Is there a complete gap above band 4 of a square lattice with plane group p4gm?

An atom in the infinite continuum has H = −∇² + V with

V = −10 (sin 2x sin y − sin x sin 2y) + 8 cos 2x cos 2y.

Lengths are in units of a/2π and energies of (2πħ/a)²/2m, for a square of side a. Reciprocal vectors G = (h, j) have integer entries, and |G|² = h² + j². Bound Δ = min E₅(k) − max E₄(k), over the whole Brillouin zone of the primitive cell.

Bounds are rounded outwards (lower ones down, upper ones up), and squared distances are rounded up. Percentages and bounds on Δ come from the printed numbers, unless marked “before rounding” or “by slope”.

Term by term V ≥ −(10×2 + 8×1) = −28, and subdividing the cell proves V ≥ v = −14.9.

Symmetry and time reversal leave 1/8 of the zone, a triangle with corners Γ = (0, 0), X = (1/2, 0) and M = (1/2, 1/2), where |k|² ≤ 1/2. Plane waves up to a cutoff give upper bounds. On the rest H(k) ≥ d(G) = (|G| − |k|max)² − 14.9. If every d exceeds −4, subtracting Σ V|G⟩⟨G|V/(d + 4) over them (Schur) gives a lower matrix, whose levels below −4 are lower bounds at every k. Where a coarse search puts the edges, the two matrices give:

G² up to | waves | least d | E₄ at (2/5, 0) | E₅ at Γ
2 | 9 | (√4 − 0.707)² − 14.9 ≈ −13.2 | ≤ 0.17, no lower bound | ≤ 1.01, no lower bound
5 | 21 | (√8 − 0.707)² − 14.9 ≈ −10.4 | ≤ −4.61, no lower bound | ≤ −1.83, no lower bound
13 | 45 | (√16 − 0.707)² − 14.9 ≈ −4.1 | ≤ −7.06, no lower bound | ≤ −3.51, no lower bound
29 | 97 | (√32 − 0.707)² − 14.9 ≈ 9.6 | [−7.79, −7.62] | [−4.25, −4.08]
53 | 177 | (√58 − 0.707)² − 14.9 ≈ 32.8 | [−7.7132, −7.7109] | [−4.1550, −4.1534]
90 | 293 | (√97 − 0.707)² − 14.9 ≈ 68.7 | [−7.71227, −7.71225] | [−4.15439, −4.15437]

With 293 waves, the symmetry points and corners show that Δ ≤ −4.15 + 7.72 = 3.57:

k | levels for V = 0 | lower bands, roughly | E₄ | E₅
Γ | 0, 1 (×4) | −7.7, −7.7, −7.7 | [−7.72, −7.71] | [−4.16, −4.15]
X | 1/4 (×2), 5/4 (×4) | −7.7, −7.7, −7.7 | [−7.72, −7.71] | [−4.12, −4.11]
M | 1/2 (×4), 5/2 (×8) | −7.7, −7.7, −7.7 | [−7.72, −7.71] | [−4.08, −4.07]

In between, use that H(k) − |k|² is affine in k. Cut the domain into six cells and freeze the four lowest states of each centre. Their top Ritz value is at least E₄ and convex in k, so the corners prove E₄ ≤ −7.67:

corners | top Ritz value there
Γ, (1/4, 0), (1/8, 1/8) | −7.69, −7.69, −7.70
(1/8, 1/8), (1/4, 0), (1/4, 1/4) | −7.70, −7.69, −7.69
(1/4, 0), X, (1/4, 1/4) | −7.69, −7.67, −7.67
(1/4, 1/4), (3/8, 1/8), (1/2, 1/4) | −7.69, −7.70, −7.69
(1/4, 1/4), (1/2, 1/4), M | −7.67, −7.69, −7.67
(3/8, 1/8), X, (1/2, 1/4) | −7.70, −7.69, −7.69

For E₅, cut the domain afresh, and in each cell add to the lower matrix a large multiple of the projector on the centre's four lowest states. That has rank four, so the least eigenvalue μ is still at most E₅. For any point c, μ − |k − c|² is concave in k, so its least value at the corners bounds the whole cell. With rounded entries this gives E₅ ≥ −4.18:

corners | μ there | c | squared distance to c | least difference
Γ, (1/8, 0), (1/8, 1/8) | −4.16, −4.16, −4.16 | (0.06, 0.06) | 0.01, 0.01, 0.01 | −4.17
(1/8, 0), (1/4, 0), (1/8, 1/8) | −4.16, −4.15, −4.16 | (0.15, 0.06) | 0.01, 0.02, 0.01 | −4.17
(1/8, 1/8), (1/4, 0), (1/4, 1/4) | −4.16, −4.16, −4.14 | (0.21, 0.08) | 0.01, 0.01, 0.04 | −4.18
(1/4, 0), X, (1/4, 1/4) | −4.15, −4.14, −4.15 | (0.35, 0.12) | 0.03, 0.04, 0.03 | −4.18
(1/4, 1/4), X, (1/2, 1/4) | −4.15, −4.14, −4.11 | (0.36, 0.14) | 0.03, 0.04, 0.04 | −4.18
(1/4, 1/4), (1/2, 1/4), M | −4.15, −4.11, −4.11 | (0.34, 0.34) | 0.02, 0.04, 0.06 | −4.17

Conversely, E₄ ≥ −7.71227 at (2/5, 0) and E₅ ≤ −4.15437 at Γ, so Δ ≤ 3.55790. The slack is the distance to that, as a share of its size. Now bisect the worst cell repeatedly, each half keeping its parent's bound if that is better. Here the corner values and distances aren't rounded. For comparison, the last column uses only that √(E + 14.9) has slope at most 1 in k, with at least as many cells.

cells | max E₄ ≤ | min E₅ ≥ | Δ ≥ | slack | time | Δ ≥, by slope
1 + 1 | −7.57 | −4.35 | 3.22 | 9.5% | 73 ms | −0.86
6 + 6 | −7.676 | −4.173 | 3.503 | 1.5% | 0.5 s | 1.37
24 + 24 | −7.7035 | −4.1547 | 3.5488 | 0.26% | 1.9 s | 2.47
100 + 24 | −7.7105 | −4.1547 | 3.5558 | 0.059% | 3.3 s | 3.03
400 + 24 | −7.71196 | −4.15468 | 3.55728 | 0.017% | 9.0 s | 3.31

So 3.55728 ≤ Δ ≤ 3.55790, and the gap is complete. Before rounding, the cutoff's uncertainty in the two levels behind the upper bound makes up 4.4% of this interval. The cells that could still hold the edges are too spread out to locate them.

The same proof at other depths gives:

V scaled by | max E₄ | min E₅ | Δ
0.25 | [−0.17, −0.16] | [0.70, 0.71] | [0.86, 0.88]
0.5 | [−2.42, −2.41] | [−0.32, −0.31] | [2.09, 2.11]
0.75 | [−4.98, −4.97] | [−2.02, −2.01] | [2.95, 2.97]
1 | [−7.71227, −7.71196] | [−4.15468, −4.15437] | [3.55728, 3.55790]